Glauber dynamics of a soft Widom–Rowlinson mixture on the square–octagon lattice

Every site of the square–octagon lattice (each site has 2 square bonds and 1 linking bond) has a particle A or B, or none (0). A configuration's weight has a factor 1/2 per square bond that joins A to B, 0 per linking bond that joins A to B and 2/3 per particle. At rate 1 each site is redrawn given the rest. Bound the generator's least nonzero decay rate Δ, for all large periodic systems whose sides are multiples of 6 cells.

All bounds and ranges are rounded outwards (lower limits down, upper ones up). The percentage width comes from the printed bounds.

Dobrushin's bound. A one-site difference between two coupled copies heals at rate 1. It spreads to a neighbour no faster than its influence, the total variation by which it changes that neighbour's law. So Δ ≥ 1 − Σ influence. Throughout, outside neighbours are treated as independent, even if shared or adjacent, which only adds cases. A site's law, as one neighbour (the partner) changes, with one row for each value of its odds, up to symmetry:
other neighbours | odds A:0:B without the partner | odds if the partner is A, 0, B | influence
square bond:
square 0, linking 0 | 2:3:2 | 2:3:1, 2:3:2, 1:3:2 | 1/6
square A, linking A | 2:3:0 | 2:3:0, 2:3:0, 1:3:0 | 3/20
square A, linking B | 0:3:1 | 0:6:1, 0:3:1, 0:3:1 | 3/28
square A, linking 0 | 2:3:1 | 4:6:1, 2:3:1, 1:3:1 | 9/55
linking bond:
square AB | 1:3:1 | 1:3:0, 1:3:1, 0:3:1 | 1/4
square 00 | 2:3:2 | 2:3:0, 2:3:2, 0:3:2 | 2/5
square A0 | 2:3:1 | 2:3:0, 2:3:1, 0:3:1 | 2/5
square AA | 4:6:1 | 2:3:0, 4:6:1, 0:6:1 | 2/5
Here 1 − (2·1/6 + 1·2/5) gives Δ ≥ 4/15.

Pairs. Minus the generator is a sum H of projectors hₓ = 1 − (conditional average over site x), which commute unless adjacent, so H² ≥ H + Σ{h,h′} over bonds. Also {h,h′} ≥ −c(h + h′), with c the two sites' maximal correlation given the rest. The largest distinct values:
bond | their odds without each other | joint weights | c²
square | 2:3:2, 2:3:2 | [[4,6,2], [6,9,6], [2,6,4]] | 1/36
linking | 2:3:2, 2:3:2 | [[4,6,0], [6,9,6], [0,6,4]] | 4/25
So the largest c on each bond equals the largest influence, and this gains nothing on Dobrushin.

The coefficient of h may depend on the other sites, which h leaves alone. An exact check shows {h,h′} + ah + a′h′ ≥ 0 with these a, listed by the site's odds without its partner, for partner A, 0, B:
square bond: 2:3:0 → 0.02, 0.09, 0.39; 2:3:1 → 0.16, 0.13, 0.21; 2:3:2 → 0.2, 0.15, 0.2; 0:3:1 → 0.4, 0.08, −0.03; 0:3:2 → 0.39, 0.09, 0.02; 1:3:0 → −0.03, 0.08, 0.4; 1:3:2 → 0.21, 0.13, 0.16
linking bond: 4:6:1 → 0.62, 0.35, −0.14; 2:3:1 → 0.56, 0.34, 0.19; 2:3:2 → 0.49, 0.37, 0.49; 1:3:1 → 0.31, 0.24, 0.31; 1:3:2 → 0.19, 0.34, 0.56; 1:6:4 → −0.14, 0.35, 0.62
Over its bonds, a site's a add up, for example, to 0.02 + 0.09 + 0.56 = 0.67 amid square A0, linking A; 0.13 + 0.2 + 0.34 = 0.67 amid square A0, linking 0; 0.21 + 0.21 + 0.24 = 0.66 amid square AB, linking 0; 2·0.09 + 0.49 = 0.67 amid square 00, linking A; 2·0.15 + 0.37 = 0.67 amid square 00, linking 0; 0.2 + 0.13 + 0.34 = 0.67 amid square 0B, linking 0; 2·0.09 + 0.49 = 0.67 amid square 00, linking B. The largest possible sum is 0.67, so Δ ≥ 0.33.

Clusters. A semidefinite program shares the products in H² among the bonds and the connected sets of k sites, so that each set's Σb{h,h′} + Σah is ≥ 0 for every boundary. Then Δ ≥ 1 − Σa, summed over the sets that contain a site.
k | shapes | boundary cases | Δ ≥ (each a constant) | Δ ≥ (each a depends on the neighbours) | unknowns in the latter | seconds
2 | 2 | 49 | 0.266 | 0.349 | 39 | 0.07
3 | 2 | 259 | 0.339 | 0.398 | 149 | 2
Without the positive products of non-neighbours, k = 3 gives 0.369.

Upper bound. Δ ≤ ⟨H²⟩/⟨H⟩ for any test function. Take Σεₓuₓ, with u = 1, 0, −1 on A, 0, B and ε of one sign. With dₓ = hₓuₓ, the ratio is 1 + 2Σ_bonds Re(ε*ε′)⟨dd′⟩/Σ_sites |ε|²⟨d²⟩. Each average lies between its extremes over all boundary conditions of a surrounding patch:
patch | ⟨d²⟩ | ⟨dd′⟩ square | ⟨dd′⟩ linking | Δ ≤
6 sites (0.01 s) | 0.347 to 0.408 | −0.0514 to −0.0376 | −0.143 to −0.113 | 0.539
10 sites (0.04 s) | 0.362 to 0.376 | −0.0463 to −0.0393 | −0.128 to −0.117 | 0.480
12 sites (0.2 s) | 0.364 to 0.376 | −0.0435 to −0.0401 | −0.124 to −0.119 | 0.471
Per cell, the last is 1 + (−8·0.0401 − 4·0.119)/(4·0.376). So 0.398 ≤ Δ ≤ 0.471, a width of 15% of the upper bound.